Forces and potentials from energy bounds for ¹Σ⁺, ³Σ⁺ and ³Π in FN¹⁴⁺ at R = 0.25 bohr

Two electrons move in the continuum around fixed nuclei: F and N are a distance R apart, where R = 0.25. In atomic units Ĥ = h₁ + h₂ + 1/r₁₂, with h = −∇²/2 − 9/r_F − 7/r_N. Energies omit the nuclear repulsion, 63/0.25 = 252. The point group is C∞v, of whose rotations about the z axis only multiples of 45° are used to sort the states. In each of the sectors ¹Σ⁺ (totally symmetric), ³Σ⁺ and ³Π (transforming like x), the levels are E₀ ≤ E₁ ≤ …, with each multiplet counted once. What does an enclosure of E₀ prove about the exact state?

Bounds are rounded outwards (lower ones and ρ down, upper ones up), and the factor 2λ + 2c − s is rounded up. Relative widths come from the printed numbers.

Certified lower bounds on the levels of h include −71.923 (1σ), −42.130 (2σ), −27.514 (1π), −23.296 (3σ), −16.252 (4σ), −14.503 (2π) and −12.878 (3π). Their sums bound the levels of Ĥ, as the repulsion is positive. Bazley's projection, 1/r₁₂ ≥ (Q r₁₂ Q)⁻¹ with Q spanned by the pairs of 21 orbitals, restores part of it:

sector | some low configurations without repulsion | Bazley's E₀ ≥ | Bazley's E₁ ≥
¹Σ⁺ | (1σ)² −143.846, 1σ 2σ −114.053, 1σ 3σ −95.219 | −138.843 | −109.372
³Σ⁺ | 1σ 2σ −114.053, 1σ 3σ −95.219, 1σ 4σ −88.175 | −110.944 | −93.143
³Π | 1σ 1π −99.437, 1σ 2π −86.426, 1σ 3π −84.801 | −96.804 | −84.759

A normalized ψ of K correlated Gaussians has λ = ⟨Ĥ⟩ and r = (Ĥ − λ)ψ. Even with half its kinetic energy, h is certified to stay above −113. So with T the electrons' kinetic energy and any s > 0, Ĥ + c ≥ (T + s)/2 for c = 226 + s/2. Given ρ ≤ E₁ and μ ≥ ⟨r|(Ĥ + c)⁻¹|r⟩, the weighted Temple inequality bounds λ − E₀ by ε = μ(ρ + c)/(ρ − λ). Where Bazley's bound on E₀ is closer, ε is the distance to that. The part χ of ψ orthogonal to the exact state lies above ρ and has ⟨χ|Ĥ − E₀|χ⟩ ≤ ε, so ‖χ‖² ≤ b = ε/(ρ − λ) and ⟨χ|T|χ⟩ ≤ τ = 2ε + (2λ + 2c − s)b. By hydrogen's inequality ⟨χ|1/r|χ⟩ ≤ ‖χ‖‖∇χ‖, its 1/r₁₂ is at most √(bτ), and its Σ1/r over both electrons twice that. For an operator A ≥ 0, √⟨A⟩ obeys the triangle inequality, so the exact mean lies between the two values (√⟨ψ|A|ψ⟩ ± √⟨χ|A|χ⟩)², once the larger is divided by 1 − b. Each step is rounded outwards, with μ covering the rounding of λ, and each ± has one more unit in its last digit for the rounding of the root before it.

¹Σ⁺ has ρ = −109.38, s = 50 and c = 251. Some smaller bases give:

K | λ | μ | ε | b | τ | √(T in ψ) ± √τ | exact T
32 | −138.3953 | 0.0197 | 0.0962 | 0.00332 | 0.775 | 8.950 ± 0.882 | [65, 97]
64 | −138.40208 | 0.00169 | 0.00825 | 0.000285 | 0.0665 | 8.951 ± 0.259 | [75.5, 84.9]
128 | −138.402643 | 0.000111 | 0.000542 | 1.87×10⁻⁵ | 0.00437 | 8.9509 ± 0.0663 | [78.9, 81.4]

At K = 256 (27 s), λ = −138.4026769 and μ = 1.47×10⁻⁵. Rounding up, ε = 0.0000718, b = 0.0000718/29.0226769 = 2.48×10⁻⁶, τ = 2·0.0000718 + 175.20·2.48×10⁻⁶ = 0.000579 and √(bτ) = 3.79×10⁻⁵.

A | mean in ψ | its root ± √(bound in χ) | exact mean | relative width
T | 80.11938 | 8.9509 ± 0.0242 | [79.68, 80.56] | 1.1%
1/r₁₂ | 5.313889 | 2.30519 ± 0.00617 | [5.285, 5.343] | 1.1%
Σ1/r_F | 16.098471 | 4.01229 ± 0.00872 | [16.02, 16.17] | 0.93%
Σ1/r_N | 11.278529 | 3.35835 ± 0.00872 | [11.22, 11.34] | 1.1%

³Σ⁺ has ρ = −93.15, s = 50 and c = 251. Some smaller bases give:

K | λ | μ | ε | b | τ | √(T in ψ) ± √τ | exact T
32 | −110.852 | 0.0326 | 0.092 | 0.00520 | 1.39 | 9.44 ± 1.19 | [68, 114]
64 | −110.8647 | 0.00268 | 0.0239 | 0.00135 | 0.359 | 9.441 ± 0.601 | [78, 101]
128 | −110.86567 | 0.000239 | 0.00213 | 0.000121 | 0.0322 | 9.441 ± 0.181 | [85.7, 92.6]

At K = 256 (24 s), λ = −110.865746 and μ = 3.94×10⁻⁵. Rounding up, ε = 0.000352, b = 0.000352/17.715746 = 1.99×10⁻⁵, τ = 2·0.000352 + 230.27·1.99×10⁻⁵ = 0.00529 and √(bτ) = 0.000325.

A | mean in ψ | its root ± √(bound in χ) | exact mean | relative width
T | 89.14020 | 9.4414 ± 0.0729 | [87.7, 90.6] | 3.3%
1/r₁₂ | 3.14958 | 1.7747 ± 0.0182 | [3.08, 3.22] | 4.4%
Σ1/r_F | 13.35381 | 3.6543 ± 0.0256 | [13.16, 13.55] | 2.9%
Σ1/r_N | 11.85303 | 3.4428 ± 0.0256 | [11.67, 12.04] | 3.1%

³Π has ρ = −84.76, s = 50 and c = 251 (its Gaussians also reach ³Φ, which Bazley's bound puts above −82.423). Some smaller bases give:

K | λ | μ | ε | b | τ | √(T in ψ) ± √τ | exact T
32 | −96.721 | 0.0143 | 0.083 | 0.00694 | 1.97 | 7.85 ± 1.42 | [41, 87]
64 | −96.7266 | 0.00212 | 0.0295 | 0.00247 | 0.698 | 7.851 ± 0.837 | [49, 76]
128 | −96.72731 | 0.000573 | 0.00796 | 0.000666 | 0.189 | 7.851 ± 0.436 | [54, 69]

At K = 256 (22 s), λ = −96.72740 and μ = 0.000353. Rounding up, ε = 0.00491, b = 0.00491/11.96740 = 0.000411, τ = 2·0.00491 + 258.55·0.000411 = 0.117 and √(bτ) = 0.00694.

A | mean in ψ | its root ± √(bound in χ) | exact mean | relative width
T | 61.6395 | 7.851 ± 0.344 | [56, 68] | 19%
1/r₁₂ | 2.66005 | 1.6310 ± 0.0835 | [2.39, 2.95] | 21%
Σ1/r_F | 11.2574 | 3.355 ± 0.119 | [10.4, 12.1] | 15%
Σ1/r_N | 8.5300 | 2.921 ± 0.119 | [7.8, 9.3] | 18%

The total energy E is E₀ ∈ [λ − ε, λ] plus the centres' own 252. The virial theorem gives the force on a uniform stretch, −R dE/dR = E + ⟨T⟩:

state | E | E + ⟨T⟩ | dE/dR | the frame tends to
¹Σ⁺ | [113.5972, 113.5974] | [193.2772, 194.1574] | [−776.7, −773.1] | expand
³Σ⁺ | [141.1339, 141.1343] | [228.8339, 231.7343] | [−927, −915] | expand
³Π | [155.2676, 155.2726] | [211.2676, 223.2726] | [−894, −845] | expand

The exact means are ordered as follows.
T: ³Π < ¹Σ⁺ < ³Σ⁺
1/r₁₂: ³Π < ³Σ⁺ < ¹Σ⁺
Σ1/r_F: ³Π < ³Σ⁺ < ¹Σ⁺
Σ1/r_N: ³Π < ¹Σ⁺ < ³Σ⁺